O(4) quantum rotors on the Shastry–Sutherland lattice

Each site of the infinite Shastry–Sutherland lattice (a square lattice with orthogonal diagonals in every second square) has a unit vector n with 4 components, whose squared angular momentum L² has levels l(l + 2). A site has 4 square bonds and 1 diagonal bond.
H = ½ Σ L_i² − (3/2) Σ_square n_i·n_j − (3/2) Σ_diagonal n_i·n_j.
Bound the ground-state energy per site, e.

Bounds are rounded outwards (lower ones down, upper ones up). Gaps come from the printed bounds.

Write the coupling as −(15/4)n·γn, where the matrix γ has 0.2 on square bonds and 0.2 on diagonal bonds. Then −1 ≤ γ ≤ 1, and dropping L² gives e ≥ −15/4. Next give each bond the share |γ_ij| of its ends' kinetic energy. Its ground state is rotation invariant, and there it is |γ_ij| times the pendulum L² − (15/2) cos θ, with cos θ = n_i·n_j, which is tridiagonal on the zonal harmonics C_l, since cos θ C_l = ((l + 2)C_(l+1) + l C_(l−1))/(2l + 2). Its off-diagonal entries are negative, so putting any positive numbers in place of the C_l bounds it by the least ratio of a row's value to its C_l. Successive ratios C_l/C_(l−1) = 0.403, 0.245, 0.162, 0.134, 1, 1, … give at least −3.031. The shares add up to ½ per site, so e ≥ −1.516.

Completing a square gives L_i² ≥ div F_i − F_i² for any tangent field F_i. For a matrix B = b(γ), let F_i be the part of (Bn)_i tangent to the sphere, and s = n_i·(Bn)_i. Then L_i² ≥ 3(B_ii − s) + s² − (Bn)_i², and s² − 3s ≥ −9/4. What is left of H is a quadratic form in unit vectors, which its extreme eigenvalue bounds, so
e ≥ (3/2) tr b − 9/8 − ½ max(b² + (15/2)γ),
with the trace taken per site and the maximum over −1 ≤ γ ≤ 1. Closed walks, with steps u = 0.2 and v = 0.2, give tr γ² = 4u² + v² = 0.2, tr γ³ = 6u²v = 0.048, tr γ⁴ = 36u⁴ + 16u²v² + v⁴ = 0.0848, tr γ⁵ = 120u⁴v + 20u²v³ = 0.0448 and tr γ⁶ = 400u⁶ + 360u⁴v² + 36u²v⁴ + v⁶ = 0.051008, while tr γ = 0.
b = 2.45 − 1.53γ has tr b = 2.45 and b² + (15/2)γ = 6.0025 + 0.003γ + 2.3409γ² ≤ 8.347, so e ≥ −1.624.
b = 2.75 − 1.55γ − 0.78γ² has tr b = 2.594 and b² + (15/2)γ = 7.5625 − 1.025γ − 1.8875γ² + 2.418γ³ + 0.6084γ⁴ ≤ 7.677, so e ≥ −1.073.
b = 2.76 − 1.39γ − 0.65γ² − 0.37γ³ has tr b = 2.61224 and b² + (15/2)γ = 7.6176 − 0.1728γ − 1.6559γ² − 0.2354γ³ + 1.4511γ⁴ + 0.481γ⁵ + 0.1369γ⁶ ≤ 7.623, so e ≥ −1.019.
The spherical model's b = √(7.5 − (15/2)γ) has tr b ≥ 2.6375 by Gauss quadrature, so e ≥ −0.919, which is the spin-wave energy less 9/8.

From above, independent rotors with |ψ|² = exp(κ cos θ) have ⟨cos θ⟩ = m(κ) = I₂(κ)/I₁(κ) and energy (3/8)κm − (15/4)m². At κ = 4, m = 0.6580 and e ≤ −0.636. If |ψ|² is the distribution of the directions of correlated Gaussian vectors, the bound is only −0.531.

The table collects the lower bounds, by the degree of b. Gaps to −0.636 are relative to the best trial state's |e|, 0.636.
method | e ≥ | gap | seconds
single bonds | −1.516 | 138% | –
degree 1 | −1.624 | 155% | 0.005
degree 2 | −1.073 | 69% | 0.007
degree 3 | −1.019 | 60% | 0.01
degree 5 | −0.949 | 49% | 0.02
degree 8 | −0.927 | 46% | 0.09
square root | −0.919 | 44% | 0.1
So −0.919 ≤ e ≤ −0.636. Second-order perturbation theory gives −(2 × 9/4 + 1/2 × 9/4)/12 ≈ −0.469, above a trial state. Spin waves give −15/4 + 3/2 × 2.638 ≈ 0.21, above a trial state.

With N components, the coupling scaled as N(N − 1), and the better lower bound's gap relative to the size of the upper bound:
N | factor | e ≥ (bonds) | e ≥ (square root) | e ≤ | state | gap
2 | 1/6 | −0.270 | −0.212 | −0.131 | product | 62%
3 | 1/2 | −0.775 | −0.510 | −0.342 | product | 49%
5 | 5/3 | −2.50 | −1.44 | −1.01 | product | 43%
9 | 6 | −8.76 | −4.66 | −3.67 | Gaussian | 27%
16 | 20 | −28.83 | −14.67 | −12.84 | Gaussian | 14%
32 | 248/3 | −118.18 | −58.43 | −54.69 | Gaussian | 6.8%